Ising asymmetric ladder, with J₁, J₂, J₃, J₄, J₅ and h

Each cell of an infinite asymmetric ladder has spins a and b, each ±1. A prime marks a spin of the previous cell, and a double prime one of the cell before that. The energy is the sum over cells of w = J₁ab + J₂aa′ + J₃bb′ + J₄ab′ + J₅bb″ − h(a + b). Bound the least energy per cell, E₀, over all sequences, for (J₁, J₂, J₃, J₄, J₅, h) = (−1, 1, 1, −5, 4, 2), (1, 2, −2, 2, 2, 2) and (3, −6, 4, 3, 4, 12).

Write a cell (a, b) as U = ++, X = +−, Y = −+ or D = −−. A sequence is a walk v → v′ on 16 states, the last two cells, and w(x) is the cost of appending x. For any function u, u(v′) − u(v) telescopes, so E₀ ≥ min [w + u(v′) − u(v)] over all steps. Any cycle's mean cost is an upper bound, and the best u reaches the minimum mean cycle.

For (−1, 1, 1, −5, 4, 2), no step is cheaper than appending U to XY, so E₀ ≥ −1 − 1 + 1 − 5 − 4 − 4 = −14. Let fₖ(v) = min [w + fₖ₋₁(v′)], with f₀ = 0, be the least cost of k steps from v.

v | w(U) | w(X) | w(Y) | w(D) | f₁ | f₂ | f₃ | f₄
UU | −4 | −8 | 10 | 2 | −8 | −14 | −24 | −36
UX | 4 | 4 | −2 | −6 | −6 | −16 | −28 | −36
UY | −6 | −10 | 12 | 4 | −10 | −16 | −26 | −38
UD | 2 | 2 | 0 | −4 | −4 | −14 | −26 | −34
XU | −12 | 0 | 2 | 10 | −12 | −20 | −26 | −36
XX | −4 | 12 | −10 | 2 | −10 | −24 | −32 | −38
XY | −14 | −2 | 4 | 12 | −14 | −22 | −28 | −38
XD | −6 | 10 | −8 | 4 | −8 | −22 | −30 | −36
YU | −4 | −8 | 10 | 2 | −8 | −14 | −24 | −36
YX | 4 | 4 | −2 | −6 | −6 | −16 | −28 | −36
YY | −6 | −10 | 12 | 4 | −10 | −16 | −26 | −38
YD | 2 | 2 | 0 | −4 | −4 | −14 | −26 | −34
DU | −12 | 0 | 2 | 10 | −12 | −20 | −26 | −36
DX | −4 | 12 | −10 | 2 | −10 | −24 | −32 | −38
DY | −14 | −2 | 4 | 12 | −14 | −22 | −28 | −38
DD | −6 | 10 | −8 | 4 | −8 | −22 | −30 | −36

Cutting the walk into free pieces of k steps gives E₀ ≥ min fₖ/k = −14, −12, −32/3, −19/2. Karp's algorithm finds the cycle (UXDY), which gives E₀ ≤ −9, leaving gaps of 24%, 14%, 7.9%, 2.4%. Gaps are relative to the full range of the energy per cell, from the minimum to the maximum mean cycle, 21. Take u = min [fₖ + 9k] over k = 0 to 4. Then no excess Δ = w + u(v′) − u(v) + 9 is negative:

v | u | Δ(U) | Δ(X) | Δ(Y) | Δ(D)
UU | 0 | 5 | 0 | 17 | 11
UX | −1 | 11 | 8 | 3 | 0
UY | −2 | 5 | 0 | 21 | 15
UD | 0 | 8 | 5 | 4 | 1
XU | −3 | 0 | 11 | 12 | 22
XX | −6 | 8 | 21 | 0 | 13
XY | −5 | 0 | 11 | 16 | 26
XD | −4 | 4 | 17 | 0 | 13
YU | 0 | 5 | 0 | 17 | 11
YX | −1 | 11 | 8 | 3 | 0
YY | −2 | 5 | 0 | 21 | 15
YD | 0 | 8 | 5 | 4 | 1
DU | −3 | 0 | 11 | 12 | 22
DX | −6 | 8 | 21 | 0 | 13
DY | −5 | 0 | 11 | 16 | 26
DD | −4 | 4 | 17 | 0 | 13

Δ vanishes along DY → YU → UX → XD → DY, which repeats (UXDY), so E₀ = J₄ − J₅ = −9. No other cycle ties. A cheapest fault, …(UXDY) UXYUXDY (UXDY)…, pays 3 on UX → XY. Now vary J₃ alone. As E₀ is concave, certificates at the crossings and limits (not shown) prove the whole table.

a ground state | E₀ | range
(U) | J₃ − 5 | J₃ ≤ −4
(UXDY) | −9 | −4 ≤ J₃ ≤ 4
(UXY) | (−23 − J₃)/3 | 4 ≤ J₃ ≤ 10
(XY) | −1 − J₃ | J₃ ≥ 10

For (1, 2, −2, 2, 2, 2), no step is cheaper than appending X to UD, so E₀ ≥ −1 − 2 − 2 − 2 − 2 = −9.

v | w(U) | w(X) | w(Y) | w(D) | f₁ | f₂ | f₃ | f₄ | f₅
UU | 1 | 3 | −5 | 1 | −5 | −8 | −13 | −20 | −23
UX | 1 | −5 | 3 | 1 | −5 | −8 | −17 | −20 | −25
UY | −3 | −1 | −1 | 5 | −3 | −8 | −11 | −18 | −23
UD | −3 | −9 | 7 | 5 | −9 | −12 | −21 | −24 | −29
XU | −3 | 7 | −9 | 5 | −9 | −12 | −17 | −20 | −27
XX | −3 | −1 | −1 | 5 | −3 | −12 | −15 | −20 | −23
XY | −7 | 3 | −5 | 9 | −7 | −12 | −15 | −20 | −27
XD | −7 | −5 | 3 | 9 | −7 | −16 | −19 | −24 | −27
YU | 1 | 3 | −5 | 1 | −5 | −8 | −13 | −20 | −23
YX | 1 | −5 | 3 | 1 | −5 | −8 | −17 | −20 | −25
YY | −3 | −1 | −1 | 5 | −3 | −8 | −11 | −18 | −23
YD | −3 | −9 | 7 | 5 | −9 | −12 | −21 | −24 | −29
DU | −3 | 7 | −9 | 5 | −9 | −12 | −17 | −20 | −27
DX | −3 | −1 | −1 | 5 | −3 | −12 | −15 | −20 | −23
DY | −7 | 3 | −5 | 9 | −7 | −12 | −15 | −20 | −27
DD | −7 | −5 | 3 | 9 | −7 | −16 | −19 | −24 | −27

So E₀ ≥ min fₖ/k = −9, −8, −7, −6, −29/5. Karp's algorithm finds the cycle (UYUDX), which gives E₀ ≤ −23/5, leaving gaps of 32%, 25%, 18%, 10%, 8.8%. Gaps are relative to the full range, 68/5. Take u = min [fₖ + (23/5)k] over k = 0 to 5. Then no excess Δ = w + u(v′) − u(v) + 23/5 is negative:

v | u | Δ(U) | Δ(X) | Δ(Y) | Δ(D)
UU | −8/5 | 28/5 | 6 | 6/5 | 0
UX | −16/5 | 22/5 | 0 | 34/5 | 2
UY | 0 | 0 | 2/5 | 18/5 | 12/5
UD | −36/5 | 22/5 | 0 | 74/5 | 10
XU | −22/5 | 22/5 | 64/5 | 0 | 34/5
XX | −14/5 | 0 | 18/5 | 12/5 | 28/5
XY | −4 | 0 | 42/5 | 18/5 | 52/5
XD | −34/5 | 0 | 18/5 | 52/5 | 68/5
YU | −8/5 | 28/5 | 6 | 6/5 | 0
YX | −16/5 | 22/5 | 0 | 34/5 | 2
YY | 0 | 0 | 2/5 | 18/5 | 12/5
YD | −36/5 | 22/5 | 0 | 74/5 | 10
DU | −22/5 | 22/5 | 64/5 | 0 | 34/5
DX | −14/5 | 0 | 18/5 | 12/5 | 28/5
DY | −4 | 0 | 42/5 | 18/5 | 52/5
DD | −34/5 | 0 | 18/5 | 52/5 | 68/5

Δ vanishes along DX → XU → UY → YU → UD → DX, which repeats (UYUDX), so E₀ = (J₁ − 3J₂ + J₃ − 3J₄ − 3J₅ − 2h)/5 = −23/5. No other cycle ties. A cheapest fault, …(UYUDX) UYXXUYUDX (UYUDX)…, pays 2/5 on UY → YX. Now vary J₃ alone.

a ground state | E₀ | range
(UY) | J₃ − 2 | J₃ ≤ −11/4
(UYUDX) | (J₃ − 21)/5 | −11/4 ≤ J₃ ≤ −3/2
(UYXX) | −9/2 | −3/2 ≤ J₃ ≤ 5/2
(UYX) | (−11 − J₃)/3 | 5/2 ≤ J₃ ≤ 4
(UD) | −1 − J₃ | J₃ ≥ 4

For (3, −6, 4, 3, 4, 12), no step is cheaper than appending U to XX, so E₀ ≥ 3 − 6 − 4 − 3 − 4 − 24 = −38.

v | w(U) | w(X) | w(Y) | w(D) | f₁ | f₂ | f₃ | f₄
UU | −16 | −14 | 8 | 22 | −16 | −44 | −68 | −88
UX | −30 | −12 | 6 | 36 | −30 | −54 | −74 | −98
UY | −4 | −2 | −4 | 10 | −4 | −32 | −56 | −76
UD | −18 | 0 | −6 | 24 | −18 | −42 | −62 | −86
XU | −24 | −6 | 0 | 30 | −24 | −40 | −68 | −92
XX | −38 | −4 | −2 | 44 | −38 | −62 | −78 | −106
XY | −12 | 6 | −12 | 18 | −12 | −28 | −56 | −80
XD | −26 | 8 | −14 | 32 | −26 | −50 | −66 | −94
YU | −16 | −14 | 8 | 22 | −16 | −44 | −68 | −88
YX | −30 | −12 | 6 | 36 | −30 | −54 | −74 | −98
YY | −4 | −2 | −4 | 10 | −4 | −32 | −56 | −76
YD | −18 | 0 | −6 | 24 | −18 | −42 | −62 | −86
DU | −24 | −6 | 0 | 30 | −24 | −40 | −68 | −92
DX | −38 | −4 | −2 | 44 | −38 | −62 | −78 | −106
DY | −12 | 6 | −12 | 18 | −12 | −28 | −56 | −80
DD | −26 | 8 | −14 | 32 | −26 | −50 | −66 | −94

So E₀ ≥ min fₖ/k = −38, −31, −26, −53/2. Karp's algorithm finds the cycle (UUX), which gives E₀ ≤ −68/3, leaving gaps of 28%, 15%, 6.1%, 7.0%. Gaps are relative to the full range, 164/3. Take u = min [fₖ + (68/3)k] over k = 0 to 4. Then no excess Δ = w + u(v′) − u(v) + 68/3 is negative:

v | u | Δ(U) | Δ(X) | Δ(Y) | Δ(D)
UU | 0 | 20/3 | 0 | 92/3 | 134/3
UX | −26/3 | 0 | 8/3 | 112/3 | 188/3
UY | 0 | 56/3 | 12 | 56/3 | 98/3
UD | 0 | 10/3 | 6 | 50/3 | 42
XU | −4/3 | 0 | 28/3 | 24 | 54
XX | −50/3 | 0 | 56/3 | 112/3 | 236/3
XY | 0 | 32/3 | 20 | 32/3 | 122/3
XD | −14/3 | 0 | 56/3 | 40/3 | 164/3
YU | 0 | 20/3 | 0 | 92/3 | 134/3
YX | −26/3 | 0 | 8/3 | 112/3 | 188/3
YY | 0 | 56/3 | 12 | 56/3 | 98/3
YD | 0 | 10/3 | 6 | 50/3 | 42
DU | −4/3 | 0 | 28/3 | 24 | 54
DX | −50/3 | 0 | 56/3 | 112/3 | 236/3
DY | 0 | 32/3 | 20 | 32/3 | 122/3
DD | −14/3 | 0 | 56/3 | 40/3 | 164/3

Δ vanishes along UX → XU → UU → UX, which repeats (UUX), so E₀ = (J₁ + 3J₂ − J₃ + J₄ − J₅ − 4h)/3 = −68/3. No other cycle ties. A cheapest fault, …(UUX) XUUX (UUX)…, pays 8/3 on UX → XX. Now vary J₄ alone.

a ground state | E₀ | range
(U) | J₄ − 19 | J₄ ≤ −7
(UUX) | (J₄ − 71)/3 | −7 ≤ J₄ ≤ 5
(UUXX) | −22 | 5 ≤ J₄ ≤ 13
(UXX) | (−53 − J₄)/3 | 13 ≤ J₄ ≤ 41/2
(UYDX) | −4 − J₄ | J₄ ≥ 41/2